Glauber dynamics of the three-state Potts model on the square–octagon lattice

Every site of the square–octagon lattice (each site has 2 square bonds and 1 linking bond) has a colour a, b or c. A configuration's weight has a factor 1/2 per square bond with equal colours, 5/2 per linking bond with equal colours and 2 per a. At rate 1 each site is redrawn given the rest. Bound the generator's least nonzero decay rate Δ, for all large periodic systems whose sides are multiples of 6 cells.

All bounds and ranges are rounded outwards (lower limits down, upper ones up). The percentage width comes from the printed bounds.

Dobrushin's bound. A one-site difference between two coupled copies heals at rate 1. It spreads to a neighbour no faster than its influence, the total variation by which it changes that neighbour's law. So Δ ≥ 1 − Σ influence. Throughout, outside neighbours are treated as independent, even if shared or adjacent, which only adds cases. A site's law, as one neighbour (the partner) changes, with one row for each value of its odds, up to symmetry:
other neighbours | odds a:b:c without the partner | odds if the partner is a, b, c | influence
square bond:
square a, linking a | 5:2:2 | 5:4:4, 5:1:2, 5:2:1 | 25/104
square b, linking a | 10:1:2 | 5:1:2, 20:1:4, 10:1:1 | 5/24
square b, linking c | 4:1:5 | 2:1:5, 8:1:10, 8:2:5 | 7/24
square b, linking b | 8:5:4 | 4:5:4, 16:5:8, 8:5:2 | 92/377
linking bond:
square aa | 1:2:2 | 5:4:4, 1:5:2, 1:2:5 | 3/8
square bc | 4:1:1 | 10:1:1, 8:5:2, 8:2:5 | 3/10
square bb | 8:1:4 | 20:1:4, 16:5:8, 8:1:10 | 36/95
Here 1 − (2·7/24 + 1·36/95) gives Δ ≥ 43/1140.

Pairs. Minus the generator is a sum H of projectors hₓ = 1 − (conditional average over site x), which commute unless adjacent, so H² ≥ H + Σ{h,h′} over bonds. Also {h,h′} ≥ −c(h + h′), with c the two sites' maximal correlation given the rest. The largest distinct values:
bond | their odds without each other | joint weights | c²
square | 5:2:2, 4:1:5 | [[10,5,25], [8,1,10], [8,2,5]] | 0.06090
square | 2:5:2, 4:5:1 | [[8,20,4], [40,25,10], [16,20,2]] | 0.06301
square | 8:5:4, 4:5:1 | [[32,80,16], [40,25,10], [32,40,4]] | 0.06536
square | 4:1:5, 4:1:5 | [[16,8,40], [8,1,10], [40,10,25]] | 0.08286
linking | 1:2:2, 1:2:2 | [[5,4,4], [4,20,8], [4,8,20]] | 9/64
linking | 1:2:2, 2:1:2 | [[5,1,2], [4,5,4], [4,2,10]] | 0.117
linking | 2:1:2, 8:1:4 | [[80,4,16], [16,5,8], [32,4,40]] | 0.140
linking | 8:1:4, 8:1:4 | [[320,16,64], [16,5,8], [64,8,80]] | 0.139
So c ≤ 0.2879 on square bonds and 3/8 on linking bonds. Then 1 − (2·0.2879 + 1·3/8) gives Δ ≥ 0.0492.

The coefficient of h may depend on the other sites, which h leaves alone. An exact check shows {h,h′} + ah + a′h′ ≥ 0 with these a, listed by the site's odds without its partner, for partner a, b, c:
square bond: 5:2:2 → 0.28, 0.21, 0.21; 10:1:2 → 0.2, 0.17, 0.24; 8:5:4 → 0.26, 0.26, 0.2; 10:2:1 → 0.2, 0.24, 0.17; 8:4:5 → 0.26, 0.2, 0.26; 2:5:2 → 0.21, 0.3, 0.17; 4:1:5 → 0.25, 0.23, 0.35; 4:5:1 → 0.25, 0.35, 0.23; 2:2:5 → 0.21, 0.17, 0.3
linking bond: 1:2:2 → 0.26, 0.4, 0.4; 2:1:2 → 0.4, 0.26, 0.4; 2:2:1 → 0.4, 0.4, 0.26; 8:1:4 → 0.47, 0.3, 0.35; 4:1:1 → 0.33, 0.26, 0.26; 8:4:1 → 0.47, 0.35, 0.3
Over its bonds, a site's a add up, for example, to 2·0.28 + 0.26 = 0.82 amid square aa, linking a; 0.21 + 0.2 + 0.4 = 0.81 amid square ab, linking a; 0.21 + 0.2 + 0.4 = 0.81 amid square ac, linking a; 0.26 + 0.3 + 0.26 = 0.82 amid square ab, linking b; 0.17 + 0.25 + 0.4 = 0.82 amid square ac, linking b; 0.25 + 0.17 + 0.4 = 0.82 amid square ab, linking c; 0.26 + 0.3 + 0.26 = 0.82 amid square ac, linking c. The largest possible sum is 0.82, so Δ ≥ 0.18.

Clusters. A semidefinite program shares the products in H² among the bonds and the connected sets of k sites, so that each set's Σb{h,h′} + Σah is ≥ 0 for every boundary. Then Δ ≥ 1 − Σa, summed over the sets that contain a site.
k | shapes | boundary cases | Δ ≥ (each a constant) | Δ ≥ (each a depends on the neighbours) | unknowns in the latter | seconds
2 | 2 | 66 | 0.0492 | 0.196 | 45 | 0.07
3 | 2 | 363 | 0.140 | 0.234 | 167 | 4
Without the positive products of non-neighbours, k = 3 gives 0.224.

Upper bound. Δ ≤ ⟨H²⟩/⟨H⟩ for any test function. Take Σεₓuₓ, with u = 1, 0, 0 on a, b, c and ε changing sign across square bonds only. With dₓ = hₓuₓ, the ratio is 1 + 2Σ_bonds Re(ε*ε′)⟨dd′⟩/Σ_sites |ε|²⟨d²⟩. Each average lies between its extremes over all boundary conditions of a surrounding patch:
patch | ⟨d²⟩ | ⟨dd′⟩ square | ⟨dd′⟩ linking | Δ ≤
6 sites (0.01 s) | 0.173 to 0.206 | 0.0351 to 0.0413 | −0.0662 to −0.0502 | 0.416
10 sites (0.04 s) | 0.184 to 0.2 | 0.0368 to 0.0405 | −0.0634 to −0.0553 | 0.356
12 sites (0.1 s) | 0.186 to 0.199 | 0.0372 to 0.0399 | −0.0629 to −0.0576 | 0.337
Per cell, the last is 1 + (−8·0.0372 − 4·0.0576)/(4·0.199). So 0.234 ≤ Δ ≤ 0.337, a width of 31% of the upper bound.